Frustrating spins 3/2 on a fan of 3 triangles

All 5 sites have spin s = 3/2. H = Σ J Sᵢ·Sⱼ over 7 bonds:
J = 1 on 1–5, 2–5, 3–5, 4–5
J = −1 on 1–2, 3–4
J = x on 2–3
As x rises from 0, bound the first point x* at which the ground state's total spin changes.

Bounds are rounded outwards (lower ones down, upper ones up), and the intercepts and slopes of the states' lines are rounded up. Percentages come from the printed bounds.

Write H = A + xB. For x ≤ 0, Lieb–Mattis applies to the sublattices {1,2,3,4} and {5}, of spins 4×3/2 = 6 and 3/2, so S = 9/2. Let E be the lowest energy with S = 9/2, and F that of the other 7 sectors. Certified diagonalization (<0.1 s) gives, at x = 0:
S | multiplets | energy ≥ | slope ⟨B⟩ ≤
1/2 | 20 | −9.001 | −2.249
3/2 | 34 | −10.501 | −1.499
5/2 | 36 | −12.001 | −0.499
7/2 | 30 | −13.501 | 0.751
9/2 | 20 | −15.001 | 2.251
11/2 | 10 | −9.501 | 2.251
13/2 | 4 | −3.001 | 2.251
15/2 | 1 | 4.499 | 2.251

Split B into solvable pieces:
  S₂·S₃ ≥ −(3/2)×(3/2 + 1) = −3.75
So B ≥ −3.75. By Weyl, F ≥ −13.501 − 3.75x while E's state at x = 0 gives E ≤ −14.999 + 2.251x, so x* ≥ 1.498/6.001 ≥ 0.249.

E and F are concave, so they lie above their chords and below their states' lines ⟨A⟩ + x⟨B⟩. The spin holds while one of E's lines is under F's chords, and has changed once one of F's lines is under E's chords. A coarse scan first finds the spin changed at x = 1, so start there.
x = 1: E ≥ −12.751 with line −14.999 + 2.251x, and F ≥ −13.372 (S = 7/2) with line −13.06 − 0.31x.
  −14.999 + 2.251x minus F's chord is −1.498 at 0 and 0.624 at 1, so x* ≥ 1×1.498/2.122 ≥ 0.705.
  −13.06 − 0.31x minus E's chord is 1.941 at 0 and −0.619 at 1, so x* ≤ 1×1.941/2.56 ≤ 0.759.
x = 0.73: E ≥ −13.358 with line −14.999 + 2.251x, and F ≥ −13.31 (S = 7/2) with line −13.211 − 0.134x.
  [0, 0.73] is safe: at worst, at 0.73, −13.355 < −13.310.
  −14.999 + 2.251x minus F's chord is −0.04577 at 0.73 and 0.624 at 1, so x* ≥ 0.73 + 0.27×0.04577/0.66977 ≥ 0.7484.
  −13.211 − 0.134x minus E's chord is 0.04918 at 0.73 and −0.594 at 1, so x* ≤ 0.73 + 0.27×0.04918/0.64318 ≤ 0.7507.

So 0.7484 ≤ x* ≤ 0.7507. The width is 0.31% of the lower end, and Weyl's bound reached 33% of that end. To first order in x, S = 7/2 would cross at (−13.501 + 15.001)/(2.251 − 0.751) ≈ 1.00. Classical spins start to cant near 0.750. Further diagonalization finds a ground state with S = 7/2 at x = 0.753 and 1; S = 5/2 at x = 1.5; S = 3/2 at x = 2, 3, 5 and 10.